Weighted cluster bounds for the Hubbard model on the dimerized chain at n = 1

Spin-½ electrons move on an infinite one-dimensional lattice with sites A and B in each cell. Each cell's bonds, with the far end's cell offset in brackets, are of two types:
  α (strong): A–B, with t = 1
  β (weak): B–A(1), with t = 0.5
Each site has two bonds.

  H = −Σ_bonds t T_ij + Σ_sites (U/2) q_i²,

with T_ij = Σ_σ (c†_iσ c_jσ + h.c.) and q_i = n_i − 1. Here U = 4. There is n = 1 electron per site, and e is the ground-state energy per site. How well do clusters of 2 to 8 sites, and stars, bound e from below?

Bounds are rounded outwards (lower ones down, upper ones up), and levels are rounded down unless marked “about”. Unless stated otherwise, gaps and percentages come from the printed numbers.

Single bonds. Sharing each site's terms equally among its bonds writes H as a sum of two-site operators h.
  α, 1 per cell: h = −T_12 + (q_1² + q_2²). Its covalent and even ionic singlets form [[0, −2], [−2, 2]]. With N = 0 to 4 electrons the lowest levels are 2, 0, 1 − √5 ≥ −1.2361, 0 and 2.
  β, 1 per cell: h = −0.5 T_12 + (q_1² + q_2²). Its covalent and even ionic singlets form [[0, −1], [−1, 2]]. The levels are 2, 0.5, 1 − √2 ≥ −0.4143, 0.5 and 2.
The minima add, so e ≥ [−1.2361 − 0.4143]/2 = −0.8252.

Stars. Give each site its own terms and half of each of its bonds. Its neighbours then enter through a single orbital 2, with hopping ½√(Σt²).
  Σt² = 1² + 0.5², so h = −√0.3125 T_12 + 2 q_1², with lowest levels 2, 1 − 0.25√21 ≥ −0.1457, −0.5, 1 − 0.25√21 ≥ −0.1457 and 2 for N = 0 to 4.
So e ≥ 2 × (−0.5000)/2 = −0.5000.

Upper bounds come from trial states. Uncorrelated sites, filled at random so as to minimize just the on-site terms, have energy 0. A Hartree–Fock state (local spins up to 0.42, hardly any net spin) gives e ≤ −0.304710. Matrix-product states of bond dimension 16 and 40 give e ≤ −0.446830 and −0.446845. A gap is the distance from a lower bound to −0.446845, relative to the energy 0.446845 gained over the uncorrelated sites.

Anderson's clusters. Averaging a ground state over the lattice's symmetries keeps its energy and gives equivalent terms equal means. All sites are equivalent. So if a cluster operator h has the same total coefficient, for each type of term, as one cell of H, then 2e = ⟨h⟩, which is at least the lowest level λ of h over all sectors of particle number and Sᶻ. Particle–hole symmetry makes a chemical potential unnecessary. A cluster's means refer to the lowest state of h, or to a mixture if there are several. The table gives the lower bound on e when each total is shared equally, and when the shares are optimized. Sites are named by position, so B1 is site B of cell 1.
row | sites | bonds | largest sector | equal weights | optimized | gap | seconds
(a) | A0 B0 A1 | 1α 1β | 9 | −0.585407 | −0.481104 | 7.7% | <0.1
(b) | A0 B0 A1 B1 | 2α 1β | 36 | −0.488287 | −0.470667 | 5.3% | <0.1
(c) | A0 B0 A1 B1 A2 | 2α 2β | 100 | −0.521861 | −0.450889 | 0.91% | 0.2
(d) | A0 B0 A1 B1 A2 B2 | 3α 2β | 400 | −0.466294 | −0.449968 | 0.70% | 0.3
(e) | A0 B0 A1 B1 A2 B2 A3 | 3α 3β | 1225 | −0.498261 | −0.447641 | 0.18% | 2
(f) | A0 B0 A1 B1 A2 B2 A3 B3 | 4α 3β | 4900 | −0.459500 | −0.447540 | 0.16% | 9
With equal weights (c) and (e) each lose to some smaller cluster. Optimized, (c) with 5 sites beats every equal-weight row.

Number the sites as listed, from 1. Row (a) has bonds α 12, β 23. Its optimized weights round to
  h = −T_12 − 0.5 T_23 + 1.02 q_1² + 3 q_2² − 0.02 q_3².
With 0, 1, 2, … electrons the lowest levels are about 4.00, 0.52, −0.960, −0.962, −0.960, 0.52, 4.00. The proved minimum gives e ≥ −0.962485/2 ≥ −0.481243. A separate certificate, not shown, has less rounded coefficients, and its own minimum over all particle numbers gives −0.481104.

Row (c) has bonds α 12 34, β 23 45. Its optimized weights round to
  h = −0.15 T_12 − 0.85 T_34 − 0.29 T_23 − 0.21 T_45 + 0.07 q_1² + 0.56 q_2² + 1.76 q_3² + 1.61 q_4².
The levels are about 4.00, 1.43, −0.18, −0.75, −0.900, −0.902, −0.900, −0.75, −0.18, 1.43, 4.00. The proved minimum gives e ≥ −0.902151/2 ≥ −0.451076. A separate certificate with less rounded coefficients gives −0.450889.

Row (d) has bonds α 12 34 56, β 23 45. Its optimized weights round to
  h = −0.17(T_12 + T_56)/2 − 0.83 T_34 − 0.5(T_23 + T_45)/2 + 0.71(q_2² + q_5²)/2 + 3.29(q_3² + q_4²)/2.
The levels are about 4.00, 1.50, −0.08, −0.47, −0.81, −0.857, −0.900, −0.857, −0.81, −0.47, −0.08, 1.50, 4.00. The proved minimum gives e ≥ −0.899968/2 = −0.449984. A separate certificate with less rounded coefficients gives −0.449968.

Row (e) has bonds α 12 34 56, β 23 45 67. In its certificate, h is the sum over rows of the coefficient times the average of the operators.
operators | equal share | mean at equal shares (uncertified) | optimized coefficient, rounded
T_ij on α bonds, total −1:
  T_12 | 1/3 | 1.50 | −0.026
  T_34 | 1/3 | 1.49 | −0.508
  T_56 | 1/3 | 1.47 | −0.466
T_ij on β bonds, total −0.5:
  T_23 | 1/3 | 0.31 | −0.131
  T_45 | 1/3 | 0.31 | −0.262
  T_67 | 1/3 | 0.38 | −0.107
q_i², total 4:
  q_1² | 1/7 | 0.18 | 0
  q_2² | 1/7 | 0.19 | 0.107
  q_3² | 1/7 | 0.19 | 0.91
  q_4² | 1/7 | 0.19 | 1.121
  q_5² | 1/7 | 0.19 | 1.053
  q_6² | 1/7 | 0.19 | 0.81
  q_7² | 1/7 | 0.03 | −0.001
The levels are about 4.00, 2.34, 0.93, −0.01, −0.77, −0.880, −0.895, −0.895, −0.895, −0.880, −0.77, −0.01, 0.93, 2.34, 4.00. The proved minimum gives e ≥ −0.895290/2 = −0.447645. A separate certificate with less rounded coefficients gives −0.447641. Equal weights let ⟨q_6²⟩ exceed ⟨q_7²⟩ by 0.16, and the optimum brings both to about 0.16. Site 1 ends up nearly unused.

Reweighting (e) gains 0.050620, or 98% of its gap at equal weights. By the unrounded bounds of separate runs, reweighting only q_i² gives 78% of that gain and only T_ij gives 1%.

Result: −0.447540 ≤ e ≤ −0.446845, a gap of 0.16%. The lower bound comes from row (f), by a separate certificate that is not shown. The best mean-field energy found, −0.304710, is too high by 0.142135 to 0.142830.